Density-matrix bounds for HCB⁻ as the B–C bond stretches, (7e, 7o)

The model geometry is linear, with these bond lengths in Å: B–C 1.33; C–H 1.08. From there B–C is set to r = 1.1, 1.33, 1.6, 1.9, 2.3, 2.7 and 3.3 Å, the pieces moving rigidly. At each point H is the Coulomb Hamiltonian of 7 electrons in the 7 natural orbitals of a ²A₁ CASSCF/cc-pVDZ solution, with 3 inner orbitals (3 a₁) kept full. The orbitals are instead those of ²B₁ at 1.9, 2.3, 2.7 and 3.3 Å. This finite model is defined by its integrals in double precision, and its lower bounds say nothing about the continuum.

Orbitals at 1.33 Å (C2v labels; main atomic weights):
1 (a₁): σ(B–C); C 2s 29%, B 2s 29%, C 2p 28%
2 (b₁), 3 (b₂): π(B–C); C 2p 57%, B 2p 42%
4 (a₁): σ on B; B 2p 54%, B 2s 42%
5 (b₁), 6 (b₂): π*(B–C); B 2p 56%, C 2p 43%
7 (a₁): σ*(B–C); C 2s 37%, B 2p 28%, B 2s 25%

E(r) is H's lowest doublet eigenvalue, in millihartree (mEh) from −62.956 hartree. The correlation energy will mean its depth below Φ, the high-spin determinant of these orbitals with most weight in that state. How do the lower bounds hold up along this path, and what do they prove about its shape?

Energy bounds are rounded outwards (lower ones down, upper ones up). The gaps and percentages that follow come from the printed numbers.

⟨H⟩ is linear in the one- and two-electron density matrices (the moments), so its minimum under conditions that every state obeys is a lower bound, here certified in interval arithmetic. The minimizing moments are called the optimum. With annihilators a, occupations n = a†a and their total N, ⟨B†B⟩ ≥ 0 for any linear combination B of monomials aa (D), a†a† (Q) or a†a (G). For aaa (T1) or a†aa (T2), the three-electron terms cancel in ⟨B†B + BB†⟩ ≥ 0. With S_z = S = 1/2, the sum rules are ⟨X(N↑ − 4)⟩ = ⟨X(N↓ − 3)⟩ = ⟨XS₊⟩ = 0 for X = 1 or a†a.

Full CI gives the trial state Ψ, which is numerically exact, so the gaps below are the lower bounds' own slack.
r | state | natural occupations | weight of Φ | correlation energy | E ≤
1.1 Å | ²A₁ | 1.99 1.96 1.96 1.00 0.04 0.04 0.01 | 0.95 | 73.2 | 17.948
1.33 Å | ²A₁ | 1.98 1.93 1.93 1.00 0.07 0.07 0.02 | 0.91 | 95.5 | −95.519
1.6 Å | ²A₁ | 1.96 1.86 1.86 1.01 0.14 0.14 0.03 | 0.83 | 131 | −57.707
1.9 Å | ²B₁ | 1.96 1.92 1.83 0.98 0.17 0.08 0.05 | 0.84 | 106 | −4.721
2.3 Å | ²B₁ | 1.94 1.90 1.58 0.99 0.42 0.09 0.08 | 0.67 | 141 | 53.61
2.7 Å | ²B₁ | 1.94 1.89 1.33 1.00 0.67 0.10 0.07 | 0.52 | 171 | 87.185
3.3 Å | ²B₁ | 1.94 1.91 1.15 1.00 0.85 0.08 0.07 | 0.41 | 199 | 116.002
At 2.7 Å and 3.3 Å, Φ is a poor reference. It may lie well above the Hartree–Fock determinant, which would make the relative gaps there look smaller.

Lower bounds, with each gap as a share of the correlation energy:
r | DQ | DQG | DQG+T1 | DQG+T1+T2
1.1 Å | −291 (422%) | 12.95 (6.8%) | 15.71 (3.1%) | 17.642 (0.42%)
1.33 Å | −543 (469%) | −104.06 (8.9%) | −99.37 (4.0%) | −96.179 (0.69%)
1.6 Å | −710 (498%) | −79.8 (17%) | −67.08 (7.2%) | −59.325 (1.2%)
1.9 Å | −830 (779%) | −33.3 (27%) | −15.71 (10%) | −6.235 (1.4%)
2.3 Å | −999 (747%) | 25.1 (20%) | 41.87 (8.3%) | 51.06 (1.8%)
2.7 Å | −1119 (705%) | 61.9 (15%) | 76.76 (6.1%) | 85.267 (1.1%)
3.3 Å | −1233 (678%) | 93.2 (11%) | 107.02 (4.5%) | 114.833 (0.59%)
mean seconds | 0.08 | 0.1 | 0.3 | 2.2

Next is the DQG optimum, uncertified. An eigenvalue is the least value of a condition's mean square over B with coefficients of norm 1 (– if above −10⁻⁵). At 1.6 Å, 1.9 Å, 2.3 Å, 2.7 Å and 3.3 Å another doublet is so close that the optimum may resemble a mixture of states.
r | DQG gap | largest difference from Ψ's occupations | T1 eigenvalue | T2 eigenvalue | gap closed by T1
1.1 Å | 4.998 | 0.0079 | −0.0049 | −0.0064 | 55%
1.33 Å | 8.541 | 0.037 | −0.012 | −0.014 | 55%
1.6 Å | 22.093 | 0.40 | −0.032 | −0.040 | 58%
1.9 Å | 28.579 | 0.29 | −0.040 | −0.047 | 62%
2.3 Å | 28.51 | 0.16 | −0.053 | −0.056 | 59%
2.7 Å | 25.285 | 0.16 | −0.048 | −0.058 | 59%
3.3 Å | 22.802 | 0.20 | −0.040 | −0.055 | 61%

At 1.33 Å, Ψ has the leading weights |2221000⟩ 0.909, |2111110⟩ 0.018, |2021200⟩ 0.016 (digits are occupations of that point's natural orbitals, in order). The DQG optimum violates T1, for example on orbitals 4 [σ on B] and 5 [π*(B–C)]. For B = a₅↓a₄↓a₄↑ (braces are anticommutators), {B†, B} = n₄↑n₄↓n₅↓ + (1−n₄↑)(1−n₄↓)(1−n₅↓) = 1 − n₄↑ − n₄↓ − n₅↓ + n₄↑n₄↓ + n₄↑n₅↓ + n₄↓n₅↓ has the mean 0.002 in Ψ, but −0.005 in that optimum. Alone, this inequality gives E ≥ −103.99, closing 0.8% of the gap.

That optimum also violates T2, for example on orbitals 2, 3 [π(B–C)], 4 [σ on B] and 5, 6 [π*(B–C)]. Take B₁ = a†₅↓a₄↑a₃↑ and B₂ = a†₂↓a₆↑a₄↑.
rounded mean of | Ψ | DQG
{B₁†, B₁} = n₃↑n₄↑(1−n₅↓) + (1−n₃↑)(1−n₄↑)n₅↓ = n₅↓ + n₃↑n₄↑ − n₃↑n₅↓ − n₄↑n₅↓ | 0.929 | 0.929
{B₂†, B₂} = (1−n₂↓)n₄↑n₆↑ + n₂↓(1−n₄↑)(1−n₆↑) | 0.009 | 0.001
{B₁†, B₂} = [n₄↑ + (1−n₄↑)]a†₂↓a†₃↑a₆↑a₅↓ = a†₂↓a†₃↑a₆↑a₅↓ | −0.080 | −0.086
In the last column the cross term's size exceeds the Cauchy–Schwarz limit √(0.929×0.001) = 0.030. For B = B₁ + 7B₂, ⟨B†B + BB†⟩ = 0.929 + 49×0.001 − 14×0.086 = −0.226, against 0.250 in Ψ. Alone, this 2×2 block gives E ≥ −104.03, closing 0.4% of the gap.

At 1.9 Å, where the DQG gap is largest in mEh, Ψ has the leading weights |2221000⟩ 0.842, |2201200⟩ 0.049, |2211100⟩ 0.019. The DQG optimum violates T1, for example on orbitals 2 [σ on B], 4 [π(B–C)] and 6 [π*(B–C)]. Take B₁ = a₄↓a₄↑a₂↓ and B₂ = a₆↑a₄↓a₂↓.
rounded mean of | Ψ | DQG
{B₁†, B₁} = n₂↓n₄↑n₄↓ + (1−n₂↓)(1−n₄↑)(1−n₄↓) = 1 − n₂↓ − n₄↑ − n₄↓ + n₂↓n₄↑ + n₂↓n₄↓ + n₄↑n₄↓ | 0.006 | 0.255
{B₂†, B₂} = n₂↓n₄↓n₆↑ + (1−n₂↓)(1−n₄↓)(1−n₆↑) | 0.015 | 0.004
{B₁†, B₂} = −[n₂↓n₄↓ − (1−n₂↓)(1−n₄↓)]a†₄↑a₆↑ = (1 − n₂↓ − n₄↓)a†₄↑a₆↑ | −0.001 | −0.077
In the last column the cross term's size exceeds the Cauchy–Schwarz limit √(0.255×0.004) = 0.032. For B = B₁ + 3B₂, ⟨B†B + BB†⟩ = 0.255 + 9×0.004 − 6×0.077 = −0.171, against 0.135 in Ψ. Alone, this 2×2 block gains next to nothing.

That optimum also violates T2, for example on orbitals 3, 4 [π(B–C)] and 5, 6 [π*(B–C)]. Take B₁ = a†₄↑a₅↓a₃↓ and B₂ = a†₆↑a₅↓a₃↓.
rounded mean of | Ψ | DQG
{B₁†, B₁} = n₃↓(1−n₄↑)n₅↓ + (1−n₃↓)n₄↑(1−n₅↓) = n₄↑ − n₃↓n₄↑ + n₃↓n₅↓ − n₄↑n₅↓ | 0.004 | 0.262
{B₂†, B₂} = n₃↓n₅↓(1−n₆↑) + (1−n₃↓)(1−n₅↓)n₆↑ | 0.007 | −0.001
{B₁†, B₂} = −[n₃↓n₅↓ − (1−n₃↓)(1−n₅↓)]a†₆↑a₄↑ = (1 − n₃↓ − n₅↓)a†₆↑a₄↑ | −0.001 | 0.059
The last column's −0.001 for B₂ is already impossible, and the cross term makes it worse. For B = B₁ − 3B₂, ⟨B†B + BB†⟩ = 0.262 − 9×0.001 − 6×0.059 = −0.101, against 0.073 in Ψ. Alone, this 2×2 block gains next to nothing.

At 3.3 Å, Ψ has the leading weights |2221000⟩ 0.412, |2201200⟩ 0.276, |2211100⟩ 0.213. The DQG optimum violates T1, for example on orbitals 1 [σ(B–C)], 6 [σ*(B–C)] and 7 [B 2pπ]. For B = a₇↓a₆↑a₁↑, {B†, B} = n₁↑n₆↑n₇↓ + (1−n₁↑)(1−n₆↑)(1−n₇↓) = 1 − n₁↑ − n₆↑ − n₇↓ + n₁↑n₆↑ + n₁↑n₇↓ + n₆↑n₇↓ has the mean 0.003 in Ψ, but −0.019 in that optimum. Alone, this inequality gains next to nothing.

One point's lower bound and another's upper bound enclose E(3.3 Å) − E(1.33 Å), which the trial energies put at 211.521.
conditions | at least | at most | width over that
DQG | 93.2 − (−95.519) = 188.719 | 116.002 − (−104.06) = 220.062 | 15%
DQG+T1 | 107.02 − (−95.519) = 202.539 | 116.002 − (−99.37) = 215.372 | 6.1%
DQG+T1+T2 | 114.833 − (−95.519) = 210.352 | 116.002 − (−96.179) = 212.181 | 0.86%
DQG proves that 1.33 Å is the lowest of these points in this orbital space, whereas DQ cannot rule out 1.1 Å, 1.6 Å, 1.9 Å, 2.3 Å, 2.7 Å or 3.3 Å.